Cutting a C₁₃H₁₃ cation with one hexagon into fragments: lower bounds in the Hubbard model

The neutral parent is C₁₃H₁₃, with the SMILES [CH2]C(=C)C(=C)c1cc([CH2])cc([CH2])c1. Its 13 carbons, numbered in that order, have one π orbital each, and the 13 bonds are 1–2–3, 4–5, 6–7–8–9, 10–11–12, 2–4, 4–6, 6–13, 8–10 and 11–13. The Hamiltonian is H = −t Σ hᵢⱼ + U Σ nᵢ↑nᵢ↓, where hᵢⱼ = Σσ (c†ᵢσ cⱼσ + h.c.) hops along a bond. Here t = 1 and U = 6, so energies are in units of t.

We bound E₀, the lowest energy of this finite lattice model with 12 π electrons, using interacting pieces of at most six atoms.

Bounds are rounded outwards (lower ones down, upper ones up, after a tiny safety margin that can shift even round values). Gaps and percentages come from the printed numbers.

From above, the best determinant found, with Sᶻ = 1, gives −5.136 and a matrix-product state of bond dimension 200 gives E₀ ≤ −6.652, with a hopping energy of −10.2. For a lower bound, put xᵢ = nᵢ − 1 and qᵢ = xᵢ²/2. Since Σxᵢ = −1, the on-site terms equal 6Σqᵢ − 3, and any multiple μ(Σxᵢ + 1) can be subtracted. If H is cut into pieces, E₀ is at least the sum of their lowest eigenvalues, each taken over all electron numbers N and spins S (Anderson's bound).

Start with the bonds. Each term is shared equally among those of the 13 pieces that contain it. Here μ = −3. Like pieces share a row.

piece | how many | N, S | energy ≥
−h₁₂ + 6q₁ + 2q₂ + 3x₁ + x₂ | 5 | 1, 1/2 | −1.001
−h₂₄ + 2(q₂ + q₄) + x₂ + x₄ | 2 | 2, 0 | −1.237
−h₆₇ + 2q₆ + 3q₇ + x₆ + (3/2)x₇ | 6 | 2, 0 | −1.125

So E₀ ≥ −5×1.001 − 2×1.237 − 6×1.125 = −14.229. The pieces' ground states disagree: ⟨q₈⟩ is 0.122 in {7, 8} but 0.250 in {8, 9} (the symmetry-averaged trial state has 0.121). Moving a little of a term to the piece where it contributes the higher energy raises the sum.

The next table tunes the shares, then adds a free-electron piece that spans the whole graph (its minimum is −Σ|one-electron levels|), and then lets overlapping pieces trade terms Sᵢ·Sⱼ, xᵢxⱼ and longer hops that cancel in the sum. Each entry has its own tuned μ. A piece that lies inside a larger one is dropped. A linking piece is a bond that those rings miss, with its neighbours if that makes at most six.

pieces | how many | atoms in each | equal | tuned | free piece | trades | gap/hopping energy | seconds
bonds | 13 | 2 | −14.07 | −14.04 | −11.83 | −11.83 | 51% | 1.3
stars (an atom and its neighbours) | 8 | 3–4 | −8.72 | −7.63 | −7.63 | −7.63 | 9.6% | 2.6
connected triples | 18 | 3 | −9.89 | −9.37 | −9.37 | −9.21 | 25% | 3.9
hexagons with linking pieces | 5 | 4–6 | −7.85 | −7.32 | −7.32 | −7.16 | 5.0% | 16
connected sets of four | 25 | 4 | −9.63 | −7.63 | −7.63 | −7.59 | 9.2% | 12
bonds with all their neighbours | 8 | 5–6 | −8.29 | −7.26 | −7.26 | −7.19 | 5.3% | 14

For the hexagons with linking pieces, the three steps remove 44%, 0% and 13% of the equal shares' gap.

Here is a whole certificate on the bonds with all their neighbours, with the shares from the column “tuned” rounded. Here μ = −1.8, which leaves a constant of −1.2. Two pieces are left with no terms. Copies are images under the symmetries of H. A piece's slack is its mean in the symmetry-averaged trial state less its bound.

piece | copies | N, S | energy ≥ | slack
−(h₁₂ + h₂₃) − 0.85h₂₄ − 0.6h₄₅ − 0.2h₄₆ + 6(q₁ + q₃) + 5.8q₂ + 3.3q₄ + 3.55q₅ + 0.35q₆ + 1.8(x₁ + x₃) + 1.75x₂ + x₄ + 1.1x₅ + 0.1x₆ | 1 | 6, 0 | −1.576 | 0.063
−0.15h₂₄ − 0.4h₄₅ − 0.8h₄₆ − 0.7(h₆₇ + h₆,₁₃) + 0.2q₂ + 2.7q₄ + 2.45q₅ + 4.55q₆ + 2.05(q₇ + q₁₃) + 0.05x₂ + 0.8x₄ + 0.7x₅ + 1.3x₆ + 0.6(x₇ + x₁₃) | 1 | 6, 0 | −1.363 | 0.183
−0.3h₆₇ − 0.75h₇₈ − 0.7h₈₉ − 0.6h₈,₁₀ + 0.55q₆ + 3.3q₇ + 4.15q₈ + 4.25q₉ + 1.7q₁₀ + 0.2x₆ + x₇ + 1.25x₈ + 1.3x₉ + 0.55x₁₀ | 2 | 4, 0 | −1.128 | 0.138
−0.25h₇₈ − 0.3(h₈₉ + h₈,₁₀) − 0.1h₁₀,₁₁ + 0.65q₇ + 1.65q₈ + 1.75q₉ + 1.3q₁₀ + 0.2q₁₁ + 0.2x₇ + 0.5(x₈ + x₉) + 0.35x₁₀ + 0.05x₁₁ | 2 | 5, 1/2 | −0.455 | 0.065

So E₀ ≥ −1.2 − 1.576 − 1.363 − 2×1.128 − 2×0.455 = −7.305. The slacks of all copies add up to 0.652, which is this certificate's gap up to rounding, and 42% of that lies in the piece on {6, 7, 8, 9, 10} and its image. The best entry in the table of all the cuts gives −7.16 ≤ E₀ ≤ −6.652.